Four spins coupled to two boson modes

X and Z are Pauli matrices, a string is a product of them, and a₁ and a₂ annihilate bosons. Enclose the lowest eigenvalue E₀ of
  (a) H = −2Z₁Z₃ − 2Z₁Z₄ − X₁ − 4X₂ − 4X₃ − 2X₄ + a₁†a₁ + (a₁ + a₁†)(2Z₁ + 2Z₂ + Z₃ + 2Z₄) + 4a₂†a₂ + (a₂ + a₂†)(2Z₃ − Z₄)
  (b) H = Z₁Z₃ + Z₁Z₄ − X₁ − 3X₂ − X₃ − X₄ + 2a₁†a₁ + (a₁ + a₁†)(Z₁ + Z₂ + 2Z₃ + Z₄) + 2a₂†a₂ + (a₂ + a₂†)(Z₃ + Z₄)
  (c) H = −2Z₁Z₃ + Z₁Z₄ − X₁ − 3X₂ − 3X₃ − X₄ + a₁†a₁ + (a₁ + a₁†)(2Z₁ + 2Z₂ + Z₃ + Z₄) + 4a₂†a₂ + (a₂ + a₂†)(−Z₃ + 2Z₄)
  (d) H = Z₁Z₃ − 2Z₁Z₄ − 4X₁ − X₂ − X₃ − 3X₄ + a₁†a₁ + (a₁ + a₁†)(Z₁ + 2Z₂ + Z₃ + Z₄) + 2a₂†a₂ + (a₂ + a₂†)(Z₃ + Z₄)

Bounds are rounded outwards (lower ones down, upper ones up). Percentages come from the rounded numbers as printed.

(a) A mode of frequency ω that couples to a spin operator Q has ωa†a + (a + a†)Q = ω(a + Q/ω)†(a + Q/ω) − Q²/ω. The first term is nonnegative, and is dropped. Here Q²/ω is
  (2Z₁ + 2Z₂ + Z₃ + 2Z₄)²/1 = 13 + 8Z₁Z₂ + 4Z₁Z₃ + 8Z₁Z₄ + 4Z₂Z₃ + 8Z₂Z₄ + 4Z₃Z₄, for a₁
  (2Z₃ − Z₄)²/4 = 5/4 − Z₃Z₄, for a₂
so H ≥ −57/4 + K, with K = −6Z₁Z₃ − 10Z₁Z₄ − X₁ − 4X₂ − 4X₃ − 2X₄ − 8Z₁Z₂ − 4Z₂Z₃ − 8Z₂Z₄ − 3Z₃Z₄. On any set of mutually anticommuting strings P, Σ⟨P⟩² ≤ 1, because the operator Σ⟨P⟩P has the mean Σ⟨P⟩² and squares to that same number. These inequalities can be added with weights. The weighted sets
  1 × {X₁, Z₁Z₂}
  7 × {X₂, Z₁Z₂}
  6 × {Z₁Z₃, X₃}
  4 × {X₃, Z₂Z₃}
  3 × {Z₁Z₄, X₁}
  7 × {Z₁Z₄, X₄}
  8 × {X₂, Z₂Z₄}
  3 × {X₃, Z₃Z₄}
add up to 6⟨Z₁Z₃⟩² + 10⟨Z₁Z₄⟩² + 4⟨X₁⟩² + 15⟨X₂⟩² + 13⟨X₃⟩² + 7⟨X₄⟩² + 8⟨Z₁Z₂⟩² + 4⟨Z₂Z₃⟩² + 8⟨Z₂Z₄⟩² + 3⟨Z₃Z₄⟩² ≤ 39. By Cauchy–Schwarz, with each squared coupling divided by its coefficient in that sum,
  ⟨K⟩² ≤ 39·(36/6 + 100/10 + 1/4 + 16/15 + 16/13 + 4/7 + 64/8 + 16/4 + 64/8 + 9/3) = 229969/140,
so E₀ ≥ −54.7795.

For an upper bound, give the spins (⟨Z⟩, ⟨X⟩) = (1, 0), (0.96, 0.28), (0.96, 0.28), (1, 0), so that ⟨Q⟩ is 6.88 for a₁ and 0.92 for a₂. A coherent state with a = −⟨Q⟩/ω adds −⟨Q⟩²/ω, and ⟨H⟩ = −2·0.96 − 2 − 4·0.28 − 4·0.28 − 47.3344 − 0.25·0.8464 = −53.706.

Hence −54.7795 ≤ E₀ ≤ −53.706, a gap of 2.0% of the trial energy's depth below the mean over all spin states with no bosons (at 0).

(b) Here Q²/ω is
  (Z₁ + Z₂ + 2Z₃ + Z₄)²/2 = 7/2 + Z₁Z₂ + 2Z₁Z₃ + Z₁Z₄ + 2Z₂Z₃ + Z₂Z₄ + 2Z₃Z₄, for a₁
  (Z₃ + Z₄)²/2 = 1 + Z₃Z₄, for a₂
so H ≥ −9/2 + K, with K = −Z₁Z₃ − X₁ − 3X₂ − X₃ − X₄ − Z₁Z₂ − 2Z₂Z₃ − Z₂Z₄ − 3Z₃Z₄. The weighted sets
  1 × {X₁, Z₁Z₂}
  2 × {X₂, Z₁Z₂}
  3 × {Z₁Z₃, X₁}
  6 × {X₂, Z₂Z₃}
  3 × {X₂, Z₂Z₄}
  4 × {X₃, Z₃Z₄}
  4 × {X₄, Z₃Z₄}
add up to 3⟨Z₁Z₃⟩² + 4⟨X₁⟩² + 11⟨X₂⟩² + 4⟨X₃⟩² + 4⟨X₄⟩² + 3⟨Z₁Z₂⟩² + 6⟨Z₂Z₃⟩² + 3⟨Z₂Z₄⟩² + 8⟨Z₃Z₄⟩² ≤ 23. By Cauchy–Schwarz,
  ⟨K⟩² ≤ 23·(1/3 + 1/4 + 9/11 + 1/4 + 1/4 + 1/3 + 4/6 + 1/3 + 9/8) = 26473/264,
so E₀ ≥ −14.5139.

For an upper bound, give the spins (⟨Z⟩, ⟨X⟩) = (0.96, 0.28), (0.8, 0.6), (1, 0), (0.96, 0.28), so that ⟨Q⟩ is 4.72 for a₁ and 1.96 for a₂. Then ⟨H⟩ = 0.96 + 0.96·0.96 − 0.28 − 3·0.6 − 0.28 − 0.5·22.2784 − 0.5·3.8416 = −13.5384.

Hence −14.5139 ≤ E₀ ≤ −13.5384, a gap of 7.2% of the trial energy's depth below the mean over all spin states with no bosons (at 0).

(c) Here Q²/ω is
  (2Z₁ + 2Z₂ + Z₃ + Z₄)²/1 = 10 + 8Z₁Z₂ + 4Z₁Z₃ + 4Z₁Z₄ + 4Z₂Z₃ + 4Z₂Z₄ + 2Z₃Z₄, for a₁
  (−Z₃ + 2Z₄)²/4 = 5/4 − Z₃Z₄, for a₂
so H ≥ −45/4 + K, with K = −6Z₁Z₃ − 3Z₁Z₄ − X₁ − 3X₂ − 3X₃ − X₄ − 8Z₁Z₂ − 4Z₂Z₃ − 4Z₂Z₄ − Z₃Z₄. The weighted sets
  3 × {X₁, Z₁Z₂}
  5 × {X₂, Z₁Z₂}
  6 × {Z₁Z₃, X₃}
  1 × {X₂, Z₂Z₃}
  3 × {X₃, Z₂Z₃}
  3 × {Z₁Z₄, X₄}
  4 × {X₂, Z₂Z₄}
  1 × {X₃, Z₃Z₄}
add up to 6⟨Z₁Z₃⟩² + 3⟨Z₁Z₄⟩² + 3⟨X₁⟩² + 10⟨X₂⟩² + 10⟨X₃⟩² + 3⟨X₄⟩² + 8⟨Z₁Z₂⟩² + 4⟨Z₂Z₃⟩² + 4⟨Z₂Z₄⟩² + ⟨Z₃Z₄⟩² ≤ 26. By Cauchy–Schwarz,
  ⟨K⟩² ≤ 26·(36/6 + 9/3 + 1/3 + 9/10 + 9/10 + 1/3 + 64/8 + 16/4 + 16/4 + 1) = 11102/15,
so E₀ ≥ −38.4554.

For an upper bound, give the spins (⟨Z⟩, ⟨X⟩) = (1, 0), (1, 0), (0.96, 0.28), (1, 0), so that ⟨Q⟩ is 5.96 for a₁ and 1.04 for a₂. Then ⟨H⟩ = −2·0.96 + 1 − 3·0.28 − 35.5216 − 0.25·1.0816 = −37.552.

Hence −38.4554 ≤ E₀ ≤ −37.552, a gap of 2.4% of the trial energy's depth below the mean over all spin states with no bosons (at 0).

(d) Here Q²/ω is
  (Z₁ + 2Z₂ + Z₃ + Z₄)²/1 = 7 + 4Z₁Z₂ + 2Z₁Z₃ + 2Z₁Z₄ + 4Z₂Z₃ + 4Z₂Z₄ + 2Z₃Z₄, for a₁
  (Z₃ + Z₄)²/2 = 1 + Z₃Z₄, for a₂
so H ≥ −8 + K, with K = −Z₁Z₃ − 4Z₁Z₄ − 4X₁ − X₂ − X₃ − 3X₄ − 4Z₁Z₂ − 4Z₂Z₃ − 4Z₂Z₄ − 3Z₃Z₄. The weighted sets
  4 × {X₁, Z₁Z₂}
  1 × {Z₁Z₃, X₁}
  2 × {X₂, Z₂Z₃}
  2 × {X₃, Z₂Z₃}
  4 × {Z₁Z₄, X₁}
  4 × {X₄, Z₂Z₄}
  3 × {X₄, Z₃Z₄}
add up to ⟨Z₁Z₃⟩² + 4⟨Z₁Z₄⟩² + 9⟨X₁⟩² + 2⟨X₂⟩² + 2⟨X₃⟩² + 7⟨X₄⟩² + 4⟨Z₁Z₂⟩² + 4⟨Z₂Z₃⟩² + 4⟨Z₂Z₄⟩² + 3⟨Z₃Z₄⟩² ≤ 20. By Cauchy–Schwarz,
  ⟨K⟩² ≤ 20·(1 + 16/4 + 16/9 + 1/2 + 1/2 + 9/7 + 16/4 + 16/4 + 16/4 + 9/3) = 30320/63,
so E₀ ≥ −29.9379.

For an upper bound, give the spins (⟨Z⟩, ⟨X⟩) = (−0.96, 0.28), (−1, 0), (−1, 0), (−0.96, 0.28), so that ⟨Q⟩ is −4.92 for a₁ and −1.96 for a₂. Then ⟨H⟩ = (−0.96)·(−1) − 2·(−0.96)·(−0.96) − 4·0.28 − 3·0.28 − 24.2064 − 0.5·3.8416 = −28.9704.

Hence −29.9379 ≤ E₀ ≤ −28.9704, a gap of 3.3% of the trial energy's depth below the mean over all spin states with no bosons (at 0).